Anticommuting sets for eight Majorana fermions with nine couplings

The γᵢ are Hermitian, with γᵢγⱼ + γⱼγᵢ = 2δᵢⱼ, and act on 16 states, of both fermion parities. A string is a Hermitian product such as iγ₁γ₂, and squares to 1. Enclose the lowest eigenvalue E₀ of
  (a) H = iγ₆γ₈ + iγ₇γ₈ − 2γ₁γ₂γ₄γ₆ − 2γ₁γ₄γ₅γ₆ + γ₁γ₄γ₅γ₇ + 3γ₂γ₃γ₅γ₈ − 3γ₂γ₄γ₇γ₈ + 2γ₂γ₆γ₇γ₈ + 3γ₃γ₅γ₆γ₇
  (b) H = iγ₆γ₈ + iγ₇γ₈ + γ₁γ₂γ₄γ₆ − γ₁γ₄γ₅γ₆ − γ₁γ₄γ₅γ₇ − γ₂γ₃γ₅γ₈ + γ₂γ₄γ₇γ₈ + γ₂γ₆γ₇γ₈ − γ₃γ₅γ₆γ₇

Bounds are rounded outwards (lower ones down, upper ones up). Percentages come from the rounded numbers as printed.

(a) Giving each term its own lowest eigenvalue, E₀ ≥ −18. These terms anticommute:
  iγ₆γ₈ with iγ₇γ₈, γ₁γ₂γ₄γ₆, γ₁γ₄γ₅γ₆, γ₂γ₃γ₅γ₈, γ₂γ₄γ₇γ₈, γ₃γ₅γ₆γ₇
  iγ₇γ₈ with γ₁γ₄γ₅γ₇, γ₂γ₃γ₅γ₈, γ₃γ₅γ₆γ₇
  γ₁γ₂γ₄γ₆ with γ₁γ₄γ₅γ₆, γ₂γ₃γ₅γ₈, γ₃γ₅γ₆γ₇
  γ₁γ₄γ₅γ₆ with γ₁γ₄γ₅γ₇, γ₂γ₃γ₅γ₈, γ₂γ₄γ₇γ₈, γ₂γ₆γ₇γ₈
  γ₁γ₄γ₅γ₇ with γ₂γ₃γ₅γ₈, γ₂γ₆γ₇γ₈
  γ₂γ₄γ₇γ₈ with γ₂γ₆γ₇γ₈, γ₃γ₅γ₆γ₇
A sum Σ aP of mutually anticommuting strings squares to Σ a², so it is at least −√(Σ a²). Splitting the terms into such groups,
  −2γ₁γ₂γ₄γ₆ + 3γ₃γ₅γ₆γ₇ + iγ₆γ₈ ≥ −√(4 + 9 + 1) = −√14
  −2γ₁γ₄γ₅γ₆ − 3γ₂γ₄γ₇γ₈ + 2γ₂γ₆γ₇γ₈ ≥ −√(4 + 9 + 4) = −√17
  γ₁γ₄γ₅γ₇ + 3γ₂γ₃γ₅γ₈ + iγ₇γ₈ ≥ −√(1 + 9 + 1) = −√11
and E₀ ≥ −√11 − √14 − √17 ≥ −11.1814.

Putting a = ⟨P⟩ gives Σ⟨P⟩² ≤ 1 on any such set. These inequalities can be added with weights, even where the sets overlap. The weighted sets
  3 × {iγ₆γ₈, γ₁γ₂γ₄γ₆, γ₁γ₄γ₅γ₆, γ₂γ₃γ₅γ₈}
  2 × {iγ₆γ₈, γ₁γ₂γ₄γ₆, γ₃γ₅γ₆γ₇}
  3 × {iγ₇γ₈, γ₁γ₄γ₅γ₇, γ₂γ₃γ₅γ₈}
  3 × {iγ₆γ₈, γ₂γ₄γ₇γ₈, γ₃γ₅γ₆γ₇}
  4 × {γ₁γ₄γ₅γ₆, γ₂γ₄γ₇γ₈, γ₂γ₆γ₇γ₈}
add up to 8⟨iγ₆γ₈⟩² + 3⟨iγ₇γ₈⟩² + 5⟨γ₁γ₂γ₄γ₆⟩² + 7⟨γ₁γ₄γ₅γ₆⟩² + 3⟨γ₁γ₄γ₅γ₇⟩² + 6⟨γ₂γ₃γ₅γ₈⟩² + 7⟨γ₂γ₄γ₇γ₈⟩² + 4⟨γ₂γ₆γ₇γ₈⟩² + 5⟨γ₃γ₅γ₆γ₇⟩² ≤ 15. By Cauchy–Schwarz, with each squared coupling divided by its coefficient in that sum,
  ⟨H⟩² ≤ 15·(1/8 + 1/3 + 4/5 + 4/7 + 1/3 + 9/6 + 9/7 + 4/4 + 9/5) = 6509/56,
so E₀ ≥ −10.7812.

For an upper bound, start from the uniform mixture with γ₃γ₅γ₆γ₇ = γ₂γ₃γ₅γ₈ = −1. With c = cos θ and s = sin θ, U = exp(iθG/2) has U†PU = cP + i·sPG if P anticommutes with G. Apply U in turn for
  G = iγ₂γ₃γ₄γ₅γ₆γ₈, c₁ = 15/17, s₁ = 8/17
  G = iγ₁γ₃γ₄γ₅γ₆γ₈, c₂ = 12/13, s₂ = −5/13
  G = iγ₁γ₂γ₃γ₄γ₆γ₈, c₃ = 24/25, s₃ = −7/25
Only products of the fixed strings have nonzero means in the starting state, so ⟨iγ₆γ₈⟩ = ⟨iγ₇γ₈⟩ = ⟨γ₁γ₄γ₅γ₇⟩ = 0, ⟨γ₁γ₂γ₄γ₆⟩ = −s₂ = 5/13, ⟨γ₁γ₄γ₅γ₆⟩ = −c₂s₃ = 84/325, ⟨γ₂γ₃γ₅γ₈⟩ = −c₂c₃ = −288/325, ⟨γ₂γ₄γ₇γ₈⟩ = s₁c₃ = 192/425, ⟨γ₂γ₆γ₇γ₈⟩ = −c₁c₃ = −72/85, ⟨γ₃γ₅γ₆γ₇⟩ = −c₁c₂ = −180/221. This gives ⟨H⟩ = −2·(5/13) − 2·(84/325) + 3·(−288/325) − 3·(192/425) + 2·(−72/85) + 3·(−180/221) ≤ −9.4374.

Hence −10.7812 ≤ E₀ ≤ −9.4374, a gap of 14% of the trial energy's depth below the spectrum's mean (at 0). Numerically (uncertified) E₀ ≈ −10.1948, so the upper bound has 56% of the slack.

(b) Term by term, E₀ ≥ −9. Grouping the terms,
  γ₁γ₂γ₄γ₆ − γ₃γ₅γ₆γ₇ + iγ₆γ₈ ≥ −√(1 + 1 + 1) = −√3
  −γ₁γ₄γ₅γ₆ + γ₂γ₄γ₇γ₈ + γ₂γ₆γ₇γ₈ ≥ −√(1 + 1 + 1) = −√3
  −γ₁γ₄γ₅γ₇ − γ₂γ₃γ₅γ₈ + iγ₇γ₈ ≥ −√(1 + 1 + 1) = −√3
and E₀ ≥ −3√3 ≥ −5.1962.

The weighted sets
  2 × {iγ₆γ₈, γ₁γ₂γ₄γ₆, γ₁γ₄γ₅γ₆, γ₂γ₃γ₅γ₈}
  2 × {iγ₆γ₈, γ₁γ₂γ₄γ₆, γ₃γ₅γ₆γ₇}
  1 × {iγ₆γ₈, iγ₇γ₈, γ₃γ₅γ₆γ₇}
  3 × {iγ₇γ₈, γ₁γ₄γ₅γ₇, γ₂γ₃γ₅γ₈}
  1 × {iγ₆γ₈, γ₂γ₄γ₇γ₈, γ₃γ₅γ₆γ₇}
  1 × {γ₁γ₄γ₅γ₆, γ₁γ₄γ₅γ₇, γ₂γ₆γ₇γ₈}
  3 × {γ₁γ₄γ₅γ₆, γ₂γ₄γ₇γ₈, γ₂γ₆γ₇γ₈}
add up to 6⟨iγ₆γ₈⟩² + 4⟨iγ₇γ₈⟩² + 4⟨γ₁γ₂γ₄γ₆⟩² + 6⟨γ₁γ₄γ₅γ₆⟩² + 4⟨γ₁γ₄γ₅γ₇⟩² + 5⟨γ₂γ₃γ₅γ₈⟩² + 4⟨γ₂γ₄γ₇γ₈⟩² + 4⟨γ₂γ₆γ₇γ₈⟩² + 4⟨γ₃γ₅γ₆γ₇⟩² ≤ 13. By Cauchy–Schwarz,
  ⟨H⟩² ≤ 13·(1/6 + 1/4 + 1/4 + 1/6 + 1/4 + 1/5 + 1/4 + 1/4 + 1/4) = 793/30,
so E₀ ≥ −5.1414.

For an upper bound, start from the uniform mixture with γ₁γ₂γ₄γ₆ = γ₂γ₄γ₇γ₈ = −1, γ₁γ₄γ₅γ₇ = 1. Apply U in turn for
  G = γ₁γ₄γ₅γ₈, c₁ = 21/29, s₁ = 20/29
  G = iγ₆γ₇, c₂ = 12/13, s₂ = −5/13
  G = iγ₄γ₆, c₃ = 15/17, s₃ = 8/17
  G = iγ₁γ₃γ₄γ₅γ₆γ₈, c₄ = 4/5, s₄ = 3/5
Then ⟨iγ₆γ₈⟩ = s₁s₂c₃ = −1500/6409, ⟨iγ₇γ₈⟩ = −s₁c₂c₄ = −192/377, ⟨γ₁γ₂γ₄γ₆⟩ = −c₂c₄ = −48/65, ⟨γ₁γ₄γ₅γ₆⟩ = −c₁s₂ = 105/377, ⟨γ₁γ₄γ₅γ₇⟩ = c₁c₂c₃c₄ = 3024/6409, ⟨γ₂γ₃γ₅γ₈⟩ = c₂s₄ = 36/65, ⟨γ₂γ₄γ₇γ₈⟩ = −c₂c₃ = −180/221, ⟨γ₂γ₆γ₇γ₈⟩ = −c₂s₃ = −96/221, ⟨γ₃γ₅γ₆γ₇⟩ = s₃s₄ = 24/85. This gives ⟨H⟩ = −1500/6409 − 192/377 − 48/65 − 105/377 − 3024/6409 − 36/65 − 180/221 − 96/221 − 24/85 ≤ −4.3172.

Hence −5.1414 ≤ E₀ ≤ −4.3172, a gap of 19% of the trial energy's depth below the spectrum's mean (at 0). Numerically E₀ ≈ −4.6564, so the lower bound has 59% of the slack.